Necessary and sufficient conditions for the well e^(−3r) (1 − e^(−r))² to bind

In the continuum in three dimensions, H = −∇² − g v(r) (ħ = 1, mass ½), with v(r) = e^(−3r) (1 − e^(−r))². For angular momenta ℓ = 0, 1, 3, 5, 6, 7 and 12, bound the coupling at which the first bound state appears.

Bounds and their coefficients are rounded outwards (lower bounds down, sufficient couplings up). The table of lower bounds and the errors come from the printed numbers.

With t = ln r and λ = ℓ + ½, a sector binds exactly when some w(t), which stands for √r times the radial function, has ∫(w′² + λ²w²) dt < g∫q w² dt, where q = r²v. Hölder's inequality and the sharp Sobolev inequality on the line then require g^p I(p) ≥ C(2λ)^(2p−1), with I(p) = ∫q^p dt and C = p^p Γ(p)²/((p − 1)^(p−1) Γ(2p)) (Glaser–Martin–Grosse–Thirring). p = 1 is Bargmann's condition.

I(1) = ∫ [r e^(−3r) − 2r e^(−4r) + r e^(−5r)] dr = 1/9 − 1/8 + 1/25 = 47/1800 ≈ 0.0261111, so g ≥ 3600λ/47
I(5/4) = ∫ r^(3/2) (1 − e^(−r))^(5/2) e^(−15r/4) dr ≈ 0.00874313, so g ≥ 114.29λ^(6/5)
I(3/2) = ∫ r²(1 − e^(−r))³e^(−9r/2) dr = 797272576/266468362875 ≈ 0.00299200, so g ≥ 122.99λ^(4/3)
I(2) = ∫ [r³e^(−6r) − 4r³e^(−7r) + 6r³e^(−8r) − 4r³e^(−9r) + r³e^(−10r)] dr = 1/216 − 24/2401 + 9/1024 − 8/2187 + 3/5000 ≈ 0.000364878, so g ≥ 120.89λ^(3/2)
I(3) = ∫ [r⁵e^(−9r) − 6r⁵e^(−10r) + 15r⁵e^(−11r) − 20r⁵e^(−12r) + 15r⁵e^(−13r) − 6r⁵e^(−14r) + r⁵e^(−15r)] dr = 40/177147 − 9/12500 + 1800/1771561 − 25/31104 + 1800/4826809 − 45/470596 + 8/759375 ≈ 5.92784×10⁻⁶, so g ≥ 106.69λ^(5/3)
I(4) = ∫ [r⁷e^(−12r) − 8r⁷e^(−13r) + 28r⁷e^(−14r) − 56r⁷e^(−15r) + 70r⁷e^(−16r) − 56r⁷e^(−17r) + 28r⁷e^(−18r) − 8r⁷e^(−19r) + r⁷e^(−20r)] dr ≈ 1.02321×10⁻⁷, so g ≥ 95.939λ^(7/4)
I(6) ≈ 3.32459×10⁻¹¹, so g ≥ 83.203λ^(11/6)
p → ∞ is Hardy's bound. q peaks at r ≈ 1.04, where dq/dr = −r(3r − 2)e^(−3r) + 4r(2r − 1)e^(−4r) − r(5r − 2)e^(−5r) vanishes, and q ≤ 0.019966 gives g ≥ 50.085λ².

The resulting lower bounds on g are:
ℓ | p = 1 | 5/4 | 3/2 | 2 | 3 | 4 | 6 | ∞
0 | 38.2 | 49.74 | 48.8 | 42.7 | 33.6 | 28.5 | 23.3 | 12.5
1 | 114 | 185 | 211 | 222.08 | 209 | 195 | 174 | 112
3 | 268 | 513 | 653 | 791 | 860.8 | 859.2 | 827 | 613
5 | 421 | 883 | 1194 | 1559 | 1828 | 1895 | 1894 | 1515
6 | 497 | 1080 | 1491 | 2003 | 2415 | 2538 | 2573.2 | 2116
7 | 574 | 1282 | 1805 | 2483 | 3065 | 3261 | 3345.1 | 2817
12 | 957 | 2367 | 3567 | 5342 | 7183 | 7972 | 8533 | 7825

Martin's s-wave condition is g² ∫v dr ∫r²v dr ≥ 1. Here ∫v dr = 1/3 − 1/2 + 1/5 = 1/30 ≈ 0.0333333 and ∫r²v dr = 2/27 − 1/16 + 2/125 = 1489/54000 ≈ 0.0275741, so g ≥ 32.9.

Any trial w gives a sufficient coupling, the left side's integral over the right's. Calogero's has a kink at r = R, and the Sobolev optimizers are smooth.
ℓ = 0: √min(r/R, R/r) with R = 0.99 gives 1/0.017901, or 55.9. √sech(ln(r/0.95)) gives (3π/8)/0.0232539, or 50.67.
ℓ = 1: min(r/R, R/r)^(3/2) with R = 1 gives 3/0.010386, or 289. sech(3 ln(r/0.99)/2) gives 4/0.0179541, or 222.80.
ℓ = 3: min(r/R, R/r)^(7/2) with R = 1 gives 7/0.0053273, or 1314. sech²(7 ln(r)/4) gives (56/5)/0.0129174, or 867.1.
ℓ = 5: min(r/R, R/r)^(11/2) with R = 1 gives 11/0.0035158, or 3129. sech³(11 ln(r)/6) gives (704/35)/0.01050518, or 1914.8.
ℓ = 6: min(r/R, R/r)^(13/2) with R = 1 gives 13/0.0029980, or 4337. sech⁵(13 ln(r)/10) gives (6656/231)/0.01116816, or 2580.1.
ℓ = 7: min(r/R, R/r)^(15/2) with R = 1 gives 15/0.0026112, or 5745. sech⁵(3 ln(r)/2) gives (2560/77)/0.00992116, or 3351.1.
ℓ = 12: min(r/R, R/r)^(25/2) with R = 1 gives 25/0.0015823, or 15800. sech⁸(25 ln(r)/16) gives (163840/2431)/0.00772691, or 8723.

A validated node count gives the true thresholds, and relative errors are measured from the middle of its interval. The table has them for the better upper bound and for the best finite p above. Its last columns share out the latter's loss, unless that is negligible, between the two inequalities, in the true state (uncertified).
ℓ | between | upper bound's error | p | its error | Hölder's share | Sobolev's
0 | 50.072 and 50.073 | 1.2% | 5/4 | 0.66% | 68% | 32%
1 | 222.665 and 222.666 | 0.060% | 2 | 0.26% | 83% | 17%
3 | 864.51 and 864.52 | 0.30% | 3 | 0.43% | 61% | 39%
5 | 1905.55 and 1905.56 | 0.49% | 4 | 0.55% | 56% | 44%
6 | 2576.14 and 2576.15 | 0.15% | 6 | 0.11% | 60% | 40%
7 | 3346.83 and 3346.84 | 0.13% | 6 | 0.052% | 67% | 33%
12 | 8702.4 and 8702.5 | 0.24% | 6 | 1.9% | 52% | 48%